Lower bounds from spin-reflection positivity for a wheel with 6 spokes in the attractive Hubbard model

The seven sites have one orbital each, and the 12 bonds are 1–2–…–7, 1–6, 1–7, 2–7, 3–7, 4–7 and 5–7. The Hamiltonian is H = −Σ tᵢⱼhᵢⱼ + U Σ nᵢ↑nᵢ↓, where hᵢⱼ = Σσ (c†ᵢσ cⱼσ + h.c.) hops along a bond. The hopping tᵢⱼ is 0.5 on 1–7, 2–7, 3–7, 4–7, 5–7 and 6–7, and 1 on the other bonds, with U = −2.

E(N) is the lowest energy of this finite lattice model with N electrons. We certify E(4) and its even neighbours.

Bounds are rounded outwards (lower ones down, upper ones up), unless marked ≈. Differences and percentages come from the printed numbers, and errors marked < are rounded up.

Every multiplet of 4 electrons has a state with two of each spin. Its amplitudes form a 21×21 matrix W, indexed by the up and down occupations a and b. H acts as L(W) = TW + WT + D∘W, where T is the one-body operator for two spinless fermions, ∘ multiplies entries and D(a, b) = −2a·b. So D is minus a Gram matrix.

Replacing a Hermitian W by |W| can't raise that term and changes no other, so some lowest state has W₀ ⪰ 0 (Lieb). If W ≻ 0 and L(W) ⪰ eW, then E(4) tr(W₀W) = tr(W₀L(W)) ≥ e tr(W₀W). This matrix form of Barta's bound needs only 21×21 factorizations for 441 amplitudes. The one-electron levels are −2.581, −1 (twice), 0.581, 1 (twice) and 2. W = 1 has L(W) = 2T − 4, so the lowest two give e ≈ 2×(−3.581) − 4 = −11.162. The best determinant found gives −8.60123 and a converged Lanczos vector −9.02242. Errors below are measured from the latter, as shares of the correlation energy between the two, 0.42119.

The matrix exp(−βT) is a number-projected BCS state, and multiplying its entries by exp(−gD), a Gutzwiller factor, keeps it positive. With tr W² = 1 and δ = 10⁻⁷ added to the diagonal, the largest e and the Rayleigh quotient bracket E(4) (a dash is below −100):

β | g = 0 | g = 0.05 | g = 0.1 | g = 0.2 | g = 0.3
0.3 | [−9.77, −7.4] | [−9.85, −7.2] | [−9.93, −7.0] | [−10.1, −6.6] | [−10.3, −6.2]
0.5 | [−9.35, −8.49] | [−9.43, −8.35] | [−9.52, −8.17] | [−9.69, −7.7] | [−9.86, −7.3]
0.7 | [−14.9, −8.82] | [−9.24, −8.78] | [−9.28, −8.70] | [−9.45, −8.41] | [−9.62, −8.0]
1.5 | [–, −8.77] | [−28, −8.90] | [−13.5, −8.978] | [−9.15, −8.983] | [−9.29, −8.79]
3 | [–, −8.67] | [−38, −8.82] | [−22, −8.929] | [−12.3, −8.998] | [−9.80, −8.87]
10 | [–, −8.66] | [−43, −8.81] | [−23, −8.923] | [−12.5, −8.996] | [−10.5, −8.87]

The best lower bound here, at β = 1.5 and g = 0.2, errs by 30%, and the best upper bound, at β = 3 and g = 0.2, by 5.8%. The latter state's own lower bound is worse than that of W = 1. Lanczos vectors grown from W = 1 needn't be positive, so δ is tuned for their lower bounds.

steps | least eigenvalue of W | δ | E(4) ≥ | error | E(4) ≤ | error
4 | −0.005 | 0.1 | −9.34 | 75% | −8.891 | 31%
8 | 0.006 | 0.003 | −9.043 | 4.9% | −9.02229 | 0.031%
12 | 0.005 | 10⁻⁴ | −9.02282 | 0.095% | −9.02242 | <0.003%

After 23 Lanczos steps, W's eigenvalues begin 0.685, 0.685, 0.118, 0.118 and 0.109. With δ = 10⁻⁷ it proves −9.02243 ≤ E(4) ≤ −9.02242, in <0.01 s. Other sectors go the same way.

N | size of W | free electrons | E(N) ≥ | E(N) ≤ | E(N) − E(N − 2)
2 | 7 | −5.162 | −5.5777 | −5.5776 | –
4 | 21 | −7.162 | −9.0225 | −9.0224 | [−3.4449, −3.4447]
6 | 35 | −9.162 | −12.2982 | −12.2981 | [−3.2758, −3.2756]
8 | 35 | −8.000 | −13.4283 | −13.4282 | [−1.1302, −1.1300]

So at N = 4 the next pair costs 0.1689 to 0.1693 more than the last, against 0.000 for free electrons.